55 particles with the Yukawa repulsion exp(−2r)/r in a periodic 2D cell

55 identical classical particles lie in a periodic cell of area 55, which is a square. They and their images interact by v(r) = exp(−2r)/r. Enclose e₀, the least value of the energy per particle e.

Bounds, including those on the frustration, are rounded outwards (lower ones down, upper ones up). Gaps come from the printed bounds.

The edges are 7.416, 7.416, and the wave exp(2πik·x) with indices (n₁ n₂) has k² = q/55, where q = n₁² + n₂². Take Ewald's split v = s + w with s = ∫ exp(−τr²) exp(−1/τ) dτ/√(πτ) over τ > π, and let a hat denote the Fourier transform. Then e = b + ½ Σ s(r) + ½ Σ m ŵ(k). The first sum is over a particle's partners and images, averaged over particles, and the second over k ≠ 0, with m = |Σ exp(2πik·x)|²/3025. The constant is b = [ŵ(0) − w(0)]/2 = 0.36505. Both sums are nonnegative, so e₀ ≥ 0.3650.

A Bravais lattice fits if its reciprocal basis has integer indices with determinant ±55. The best found are:
basis | q | first three r (partners) | ½ Σ s | ½ Σ m ŵ | e, at most
(5 −5) (3 8) | 50, 73 | 0.953 (2), 1.152 (4), 1.774 (4) | 0.018900 | 0.016271 | 0.40023
(7 2) (3 −7) | 53, 58 | 0.982 (2), 1.027 (2), 1.328 (2) | 0.019092 | 0.016464 | 0.40061
(1 7) (8 1) | 50, 65 | 0.953 (2), 1.087 (2), 1.243 (2) | 0.01943 | 0.01671 | 0.40119
(5 −5) (6 5) | 50, 61 | 0.953 (2), 1.053 (2), 1.355 (2) | 0.020291 | 0.017420 | 0.40277
The best of 304 numerical descents is lower by 0.00440. A particle's nearest partners average 0.44 at 0.96–0.99, 5.16 at 1.02–1.14, 0.15 at 1.16–1.17, 0.15 at 1.26 and 0.11 at 1.32–1.33, and its verified energy gives e₀ ≤ 0.39583.

Following Delsarte and Yudin, move a function g(x) = Σ g_k cos(2πk·x)/55 from the first sum to the second. Both stay nonnegative if g lies below s summed over images and g_k ≥ −ŵ(k), and the bound rises by [g₀ − g(0)]/2. Linear programs find g, and Taylor bounds on boxes prove the inequality. Gaps are relative to the 0.0308 between b and the upper bound. Unused waves have g_k = 0, so their ½ Σ m ŵ is dropped, which is listed for the best trial on the same scale. The relaxed (dual) optimum can give an unused wave an impossible m ≤ −0.002, and the first with k² < 5.5 is named.
q up to | waves | lower bound | gap | dropped | violated | seconds
18 | 60 | 0.3675 | 92% | 46% | m(4 2) = −0.43 | 0.2
36 | 112 | 0.3764 | 63% | 45% | m(6 1) = −0.25 | 0.3
61 | 192 | 0.3798 | 52% | 33% | m(8 4) = −0.12 | 0.4
122 | 384 | 0.39329 | 8.2% | under 0.1% | m(10 5) = −0.18 | 0.7
181 | 576 | 0.39365 | 7.1% | under 0.1% | m(13 4) = −0.0098 | 0.8
277 | 876 | 0.39366 | 7.0% | under 0.1% | m(13 11) = −0.016 | 0.6
So 0.39366 ≤ e₀ ≤ 0.39583.

Some waves of the best certificate, with m averaged over those related by symmetry (uncertified; 0 means zero within the solvers' tolerance):
indices | number | q | k | ŵ | ŵ + g_k | m, relaxed | m, trial
(1 0) | 4 | 1 | 0.135 | 1.12 | 1.15 | 0 | 7×10⁻⁶
(1 1) | 4 | 2 | 0.191 | 0.949 | 0.978 | 0 | 3×10⁻⁵
(2 0) | 4 | 4 | 0.270 | 0.709 | 0.730 | 0 | 1×10⁻⁵
(5 4) | 8 | 41 | 0.863 | 0.0229 | 0.00929 | 0 | 0.0031
(6 3) | 8 | 45 | 0.905 | 0.0169 | 0.00483 | 0 | 0.0028
(7 0) | 4 | 49 | 0.944 | 0.0126 | 0.0022 | 0 | 0.0089
(5 5) | 4 | 50 | 0.953 | 0.0117 | 0.0019 | 0 | 0.010
(7 1) | 8 | 50 | 0.953 | 0.0117 | 0.0018 | 0 | 0.0042
(6 4) | 8 | 52 | 0.972 | 0.0101 | 0.0011 | 0 | 0.023
(7 2) | 8 | 53 | 0.982 | 0.00939 | 0.00075 | 0 | 0.0036
(7 3) | 8 | 58 | 1.027 | 0.00655 | 0 | 0.076 | 0.037
(6 5) | 8 | 61 | 1.053 | 0.00529 | 0 | 0.069 | 0.014
(8 0) | 4 | 64 | 1.079 | 0.00428 | 0 | 0.38 | 0.35
(7 4) | 8 | 65 | 1.087 | 0.00399 | 0 | 0.36 | 0.38
(8 1) | 8 | 65 | 1.087 | 0.00399 | 0 | 0.058 | 0.041
(8 2) | 8 | 68 | 1.112 | 0.00324 | 0.00012 | 0 | 0.0066
(6 6) | 4 | 72 | 1.144 | 0.00245 | 0.00053 | 0 | 0.0047
(8 3) | 8 | 73 | 1.152 | 0.00229 | 0.00047 | 0 | 0.0044
(7 5) | 8 | 74 | 1.160 | 0.00214 | 0.00062 | 0 | 0.015
(8 4) | 8 | 80 | 1.206 | 0.00142 | 0.00097 | 0 | 0.0037
Over all waves, and from unrounded values, the trial's ½ Σ (ŵ + g_k) m is 62% of the gap, with 5% from (5 4), and its pairs' s − g is the rest.

The infinite triangular crystal has e = 0.393543. This cell provably frustrates it, by between 0.00011 and 0.0023 per particle.